Ground-state bootstrap of coupled anharmonic modes

On the whole of ℝ², with ħ = 1, H = ½(p_x² + p_y²) + V and
  V = 2x² + 0.1x⁴ + y² + y⁴ − 0.5xy − 0.25xy³.
Bound the ground energy E₀ on both sides.

Bounds, including derived ones, are rounded outwards (lower ones down, upper ones up). Widths and growth factors come from the printed numbers, and keep two significant digits.

The ground state is invariant under (x, y) → (−x, −y). The partial derivatives of V are
  V_x = 0.4x³ − 0.25y³ + 4x − 0.5y
  V_y = −0.75xy² + 4y³ − 0.5x + 2y
Stationarity, ⟨[H, O]⟩ = 0, gives
  O = xp_x: ⟨p_x²⟩ = 0.4⟨x⁴⟩ − 0.25⟨xy³⟩ + 4⟨x²⟩ − 0.5⟨xy⟩
  O = yp_y: ⟨p_y²⟩ = −0.75⟨xy³⟩ + 4⟨y⁴⟩ − 0.5⟨xy⟩ + 2⟨y²⟩
  O = xp_y − yp_x: −0.4⟨x³y⟩ − 0.75⟨x²y²⟩ + 4⟨xy³⟩ + 0.25⟨y⁴⟩ − 0.5⟨x²⟩ − 2⟨xy⟩ + 0.5⟨y²⟩ = 0
So E₀ = ⟨ε⟩, with ε = 0.3x⁴ − 0.75xy³ + 3y⁴ + 4x² − xy + 2y².

Every state has ⟨O†O⟩ ≥ 0, and the ground state also has ⟨O†[H, O]⟩ ≥ 0, as O cannot lower its energy. For O = ∂_x + W, with a polynomial W, these are ⟨P⟩ ≥ 0 and ⟨N⟩ ≥ 0, where
  P = xV_x + W² − W_x, N = ½V_xx − 2WV_x + 0.5|∇W|², and likewise in the other variables.

From below:
  O = ∂_x + 2x − 0.15y: P₁ = 0.4x⁴ − 0.25xy³ + 8x² − 1.1xy + 0.0225y² − 2
  O = ∂_y − 0.15x + 1.8y: P₂ = −0.75xy³ + 4y⁴ + 0.0225x² − 1.04xy + 5.24y² − 1.8
  ε − 0.5P₁ − 0.5P₂ = 0.1x⁴ − 0.25xy³ + y⁴ − 0.01125x² + 0.07xy − 0.63125y² + 1.9
This equals 1.793 + vᵀGv, where the positive pivots of G's Gaussian elimination show that it is a sum of squares:
  v = (y², xy, x², 1), G = [1, −0.125, −0.02, −0.315625; −0.125, 0.04, 0, 0.035; −0.02, 0, 0.1, −0.005625; −0.315625, 0.035, −0.005625, 0.107], pivots ≈ 1.0, 0.024, 0.099, 0.0050
Hence E₀ ≥ 1.793.

From above:
  O = ∂_x + 2.1x: N₃ = −1.68x⁴ + 1.05xy³ − 16.2x² + 2.1xy + 4.205
  O = ∂_y + 2.5y: N₄ = 3.75xy³ − 20y⁴ + 1.75xy − 4y² + 4.125
  −ε − 0.25N₃ − 0.22N₄ = 0.12x⁴ − 0.3375xy³ + 1.4y⁴ + 0.05x² + 0.09xy − 1.12y² − 1.95875
This equals −2.195 + vᵀGv:
  v = (y², xy, x², 1), G = [1.4, −0.16875, −0.1, −0.56; −0.16875, 0.2, 0, 0.045; −0.1, 0, 0.12, 0.025; −0.56, 0.045, 0.025, 0.23625], pivots ≈ 1.4, 0.18, 0.11, 0.0070
Hence E₀ ≤ 2.195.

Give weight 1 to x and y and weight 2 to each momentum. Both conditions, for all O up to a total weight, and stationarity, for products of two such O, form a semidefinite program in the moments. Its least and greatest ⟨H⟩ bound E₀, and its duals are checked exactly. The width between the bounds is relative to the zero-point energy, E₀ − min V ≈ 1.94.

constraints | free moments | lower | upper | width | seconds
⟨V⟩ with position moments only | 8 | −0.0001 | none | — | 0.01
weight 2, without ⟨O†[H, O]⟩ ≥ 0 | 7 | 1.80 | none | — | 0.01
weight 2 (8 operators) | 7 | 1.80 | 2.16 | 0.19 | 0.02
weight 3 (16 operators) | 15 | 1.93760 | 1.9475 | 0.0051 | 0.05
weight 4 (30 operators) | 24 | 1.9382466 | 1.938322 | 3.9×10⁻⁵ | 0.1
weight 5 (50 operators) | 39 | 1.93824865 | 1.93824868 | 1.5×10⁻⁸ | 0.4

Trial states give E₀ ≤ 1.9443 (Hartree product) and E₀ ≤ 1.93824866 (44 oscillator states a variable). The bootstrap's upper bound passes the first at weight 4.

With constraints left out at weight 4, each bound's distance from the opposite end of the best interval, [1.93824865, 1.93824866], grows by the factor in brackets:

restriction | lower | upper
momenta appear in no product | 1.9359 (×1100) | 2.16 (×3000)
no O above weight 2 mixes variables | 1.93813 (×58) | 1.93881 (×7.7)
⟨O†O⟩ only without momenta | 1.884 (×26000) | 1.953 (×200)
⟨O†[H, O]⟩ ≥ 0 only to weight 3, stationarity kept | 1.93760 (×310) | 1.9475 (×130)
no O of weight 4 acts on x | 1.9382421 (×3.2) | 1.93851 (×3.6)

The same constraints bound other means. The further columns are uncertified.

mean of | certified at weight 4 | a loose optimum at weight 2, without ⟨O†[H, O]⟩ ≥ 0 | Hartree product state
x² | [0.24355, 0.24356] | 0.25 | 0.24
y² | [0.23570, 0.23583] | 0.29 | 0.23
xy | [0.01803, 0.01805] | 0.021 | 0 within 10⁻⁴
x⁴ | [0.17604, 0.17605] | 0.062 | 0.17
p_x² | [1.03251, 1.03252] | 1.01 | 1.04

O = x + 0.8y − 0.01x³ has zero mean, ⟨O[H, O]⟩ ≤ 0.8128 and ⟨O²⟩ ≥ 0.4195, so E₁ − E₀ ≤ 1.938 (diagonalization gives 1.934). The variance of x is at least 0.243, so the dipole sum rule makes its polarizability at least 4 × 0.243² ≥ 0.236. The harmonic approximation min V + ½Σω, with min V ≈ 0 and ω ≈ 1.37, 2.03, gives 1.7, which is provably too low.